Weighted cluster bounds for the Kondo lattice model on the breathing kagome lattice at n = 1/2

Spin-½ electrons move on an infinite two-dimensional lattice with sites A, B and C in each cell. Each site i also has a localized spin ½, labelled i′. Each cell's bonds, with the far end's cell offset in brackets, are of two types:
  α (up triangles): A–B, A–C, B–C, with t = 1
  β (down triangles): B–A(1,0), C–A(0,1), B–C(1,−1), with t = 0.8
Each site has four bonds.

  H = −Σ_bonds t T_ij + Σ_sites J_K S_i·S_i′,

with T_ij = Σ_σ (c†_iσ c_jσ + h.c.), n_i = n_i↑ + n_i↓ and S_i the spin at i. Here J_K = 1. There are n = 1/2 electrons per site, or 3/2 per cell, and e is the ground-state energy per site. How well do clusters of 2 to 5 sites, and stars, bound e from below?

Bounds are rounded outwards (lower ones down, upper ones up), and levels are rounded down unless marked “about”. Unless stated otherwise, gaps and percentages come from the printed numbers.

Single bonds. Sharing each site's terms equally among its bonds writes H − μ Σ n_i, with μ = −3.6, as a sum of two-site operators h.
  α, 3 per cell: h = −T_12 + 0.25(S_1·S_1′ + S_2·S_2′) + 0.9(n_1 + n_2). With N = 0 to 4 electrons the lowest levels are 0, 0.8375 − 0.125√73 ≥ −0.2306, −0.2134, 2.6375 − 0.125√73 ≥ 1.5694 and 3.6.
  β, 3 per cell: h = −0.8 T_12 + 0.25(S_1·S_1′ + S_2·S_2′) + 0.9(n_1 + n_2). The levels are 0, 0.8375 − 0.025√1209 ≥ −0.0318, 0.1827, 2.6375 − 0.025√1209 ≥ 1.7682 and 3.6.
A cell has ⟨Σ n_i⟩ = 1.5, so e ≥ [3 × (−0.2306) + 3 × (−0.0318) − 3.6 × 1.5]/3 = −2.0624.

Stars. Give each site its own terms, with μ = −1, and half of each of its bonds. Its neighbours then enter through a single orbital 2, with hopping ½√(Σt²).
  Σt² = 2 × 1² + 2 × 0.8², so h = −√0.82 T_12 + S_1·S_1′ + n_1, with lowest levels 0, 0.125 − 0.025√1337 ≥ −0.7892, −1.1144, 1.125 − 0.025√2537 ≥ −0.1343 and 2 for N = 0 to 4.
So e ≥ [3 × (−1.1144) − 1 × 1.5]/3 = −1.6144.

Upper bounds come from trial states. Uncorrelated sites, filled at random so as to minimize just the on-site terms, have energy −0.375. A Fermi sea among frozen local spins (a net spin of 0.45 per site) gives e ≤ −1.3119. Separate strips holding 5/6 of the bonds, in matrix-product states of bond dimension 50, give e ≤ −1.2622. A gap is the distance from a lower bound to −1.3119, relative to the energy −0.375 + 1.3119 = 0.9369 gained over the uncorrelated sites.

Anderson's clusters. Averaging a ground state over the lattice's symmetries keeps its energy and gives equivalent terms equal means. All sites are equivalent. So if a cluster operator h has the same total coefficient, for each type of term, as one cell of H − μ Σ n_i, then 3e − 1.5μ = ⟨h⟩, which is at least the lowest level λ of h over all sectors of particle number and Sᶻ. Each bound has its own best μ, and a cluster's means refer to a mixture of the lowest states of h with the right density. The table gives the lower bound on e when each total is shared equally, and when the shares are optimized. Sites are named by position, so B10 is site B of cell (1,0).
row | sites | shape | bonds | largest sector | equal weights | optimized | gap | seconds
(a) | A01 B01 C10 | path | 1α 1β | 56 | −2.0132 | −1.8969 | 62% | <0.1
(b) | A00 B00 C00 A01 | triangle, one dangling site | 3α 1β | 346 | −1.9989 | −1.8234 | 55% | 0.3
(c) | A01 B01 C01 C10 A11 | two triangles | 3α 3β | 2252 | −1.7649 | −1.6066 | 31% | 3

Number the sites as listed, from 1. Row (a) has bonds α 12, β 23. Its optimized weights, at μ = −3.23, round to
  h = −3 T_12 − 2.4 T_23 + 0.87 S_1·S_1′ + 1.36 S_2·S_2′ + 0.77 S_3·S_3′ + 2.62 n_1 + 5.06 n_2 + 2.01 n_3.
With 0, 1, 2, … electrons the lowest levels are about 0.00, −0.845, −0.846, 1.03, 3.74, 10.87, 19.38. The proved minimum gives e ≥ [−0.8461 − 3.23 × 1.5]/3 ≥ −1.8971. A separate certificate, not shown, has less rounded coefficients, and its own minimum over all particle numbers gives −1.8969.

Row (b) has bonds α 12 13 23, β 34. Its optimized weights, at μ = −2.78, round to
  h = 0.54 T_12 − 3.54(T_13 + T_23)/2 − 2.4 T_34 + 0.2(S_1·S_1′ + S_2·S_2′)/2 + 2.15 S_3·S_3′ + 0.65 S_4·S_4′ + 1.2(n_1 + n_2)/2 + 5.36 n_3 + 1.78 n_4.
The levels are about 0.00, −1.10, −1.300, −1.290, −1.18, 0.02, 1.83, 8.03, 16.68. The proved minimum gives e ≥ [−1.3003 − 2.78 × 1.5]/3 ≥ −1.8235. A separate certificate with less rounded coefficients gives −1.8234.

Row (c) has bonds α 12 13 23, β 24 25 45. In its certificate, at μ = −1.21, h is the sum over rows of the coefficient times the average of the operators.
operators | equal share | mean at equal shares (uncertified) | optimized coefficient, rounded
T_ij on α bonds, total −3:
  T_12, T_23 | 2/3 | 1.08 | −3.06
  T_13 | 1/3 | 1.02 | 0.06
T_ij on β bonds, total −2.4:
  T_24, T_25 | 2/3 | 0.79 | −2.36
  T_45 | 1/3 | 0.72 | −0.04
S_i·S_i′, total 3:
  S_1·S_1′, S_3·S_3′ | 2/5 | −0.08 | 0.18
  S_2·S_2′ | 1/5 | −0.05 | 2.81
  S_4·S_4′, S_5·S_5′ | 2/5 | −0.12 | 0.01
n_i, total 3.63:
  n_1, n_3 | 2/5 | 0.51 | 0.26
  n_2 | 1/5 | 0.74 | 3.45
  n_4, n_5 | 2/5 | 0.37 | −0.08
The levels are about 0.00, −2.09, −3.005, −3.007, −3.008, −3.006, −3.002, −2.93, −2.81, 0.57, 7.26. The proved minimum gives e ≥ [−3.0084 − 1.21 × 1.5]/3 = −1.6078. A separate certificate with less rounded coefficients gives −1.6066. Equal weights let ⟨n_2⟩ exceed ⟨n_4⟩ by 0.37, and the optimum brings both to about 0.50.

Reweighting (c) gains 0.1583, or 35% of its gap at equal weights. By the unrounded bounds of separate runs, reweighting only n_i gives 34% of that gain, only S_i·S_i′ gives 4% and only T_ij gives 3%. Reweighting all but n_i gives 7%, all but S_i·S_i′ gives 66% and all but T_ij gives 45%.

The gap 0.2947 of (c) splits among the terms of H by the difference of their uncertified means:
term | coefficient per site | mean in the bound | in the best trial state | part of the gap
T_ij on α bonds | −1 | 0.8852 | 0.8050 | 0.080
T_ij on β bonds | −0.8 | 0.7912 | 0.6005 | 0.153
S_i·S_i′ | 1 | −0.0885 | −0.0266 | 0.062

Result: −1.6066 ≤ e ≤ −1.3119, a gap of 31%. The lower bound comes from the separate certificate for row (c).